A particle on a graph of seven sites and seven bonds with two leads

A particle hops with amplitude −1 along the bonds 1–2, 2–3, 2–4, 2–5, 4–6, 5–6, 5–7, and along semi-infinite chains: one at site 3 and one at site 6. The graph's sites have energies ε, and the chains' sites 0. Is the bottom of the spectrum, E₀, a bound state below the band edge −2?
  (a) ε = (0, 1, −1, 0, 1, 1, 1)
  (b) ε = (2, 1, 1, 0, 0, 0, 0)
  (c) ε = (0, 0, 0, 0, 0, 0, 0)
  (d) ε = (1, 2, 1, 2, 1, 2, 0)

Bounds are rounded outwards (lower ones down, upper ones up). Percentages come from the rounded numbers as printed.

(a) No hopping is positive, so for any positive ψ, H minus the ratios Hψ/ψ is a sum of squares. The least ratio is therefore a lower bound, even if ψ is not normalizable. Let ψ change by a factor x with each step out along a chain, where the ratio is then −x − 1/x. With x = 5/8 and ψ = (8, 18, 29, 12, 9, 8, 3), Hψ on the graph is
  −18, 18 − 8 − 29 − 12 − 9 = −40, −29 − 18 − 145/8 = −521/8, −18 − 8 = −26, 9 − 18 − 8 − 3 = −20, 8 − 12 − 9 − 5 = −18, 3 − 9 = −6
The least ratio is −9/4 there and −89/40 outside, so E₀ ≥ −9/4 = −2.25.

For an upper bound, take x = 3/5 and ψ = (2, 4, 7, 3, 2, 2, 1). A chain at site i has the amplitudes ψᵢx, ψᵢx², …, which add ψᵢ²x²/(1 − x²) to the squared norm and −2ψᵢ²x/(1 − x²) to the energy. Over the chains Σψᵢ² = 53, so ⟨H⟩ = [−2(8 + 28 + 12 + 8 + 6 + 4 + 2) + 16 − 49 + 4 + 4 + 1 − 53·(15/8)]/[87 + 53·(9/16)] = −4150/1869 ≤ −2.2204. As that is below −2, the particle binds.

Hence −2.25 ≤ E₀ ≤ −2.2204, a gap of 13% of the trial state's binding energy (2.2204 − 2 = 0.2204). Numerically (uncertified) E₀ ≈ −2.2296, so the lower bound has 69% of the slack.

(b) With x = 5/8 and ψ = (5, 19, 8, 22, 27, 30, 12), Hψ is
  10 − 19 = −9, 19 − 5 − 8 − 22 − 27 = −43, 8 − 19 − 5 = −16, −19 − 30 = −49, −19 − 30 − 12 = −61, −22 − 27 − 75/4 = −271/4, −27
The least ratio is −43/19 there and −89/40 outside, so E₀ ≥ −43/19 ≥ −2.2632.

For an upper bound, take x = 3/5 and ψ = (1, 5, 2, 6, 7, 8, 3). Over the chains Σψᵢ² = 68, so ⟨H⟩ = [−2(5 + 10 + 30 + 35 + 48 + 56 + 21) + 2 + 25 + 4 − 68·(15/8)]/[188 + 68·(9/16)] = −2026/905 ≤ −2.2386. As that is below −2, the particle binds.

Hence −2.2632 ≤ E₀ ≤ −2.2386, a gap of 10% of the trial state's binding energy (2.2386 − 2 = 0.2386). Numerically E₀ ≈ −2.2406, so the lower bound has 92% of the slack.

(c) With x = 1/2 and ψ = (6, 14, 7, 10, 12, 11, 5), Hψ is
  −14, −6 − 7 − 10 − 12 = −35, −14 − 7/2 = −35/2, −14 − 11 = −25, −14 − 11 − 5 = −30, −10 − 12 − 11/2 = −55/2, −12
The least ratio is −5/2 there and −5/2 outside, so E₀ ≥ −5/2 = −2.5.

For an upper bound, take x = 1/2 and ψ = (3, 8, 4, 6, 7, 7, 3). Over the chains Σψᵢ² = 65, so ⟨H⟩ = [−2(24 + 32 + 48 + 56 + 42 + 49 + 21) − 65·(4/3)]/[232 + 65·(1/3)] = −1892/761 ≤ −2.4862. As that is below −2, the particle binds.

Hence −2.5 ≤ E₀ ≤ −2.4862, a gap of 2.8% of the trial state's binding energy (2.4862 − 2 = 0.4862). Numerically E₀ ≈ −2.4890, so the lower bound has 80% of the slack.

(d) With x = 1 and ψ = (2, 3, 2, 2, 3, 2, 2), Hψ is
  2 − 3 = −1, 6 − 2 − 2 − 2 − 3 = −3, 2 − 3 − 2 = −3, 4 − 3 − 2 = −1, 3 − 3 − 2 − 2 = −4, 4 − 2 − 3 − 2 = −3, −3
The least ratio is −3/2 there and −2 outside, so E₀ ≥ −2. So nothing binds below the band. Long waves on a chain approach −2, so E₀ = −2.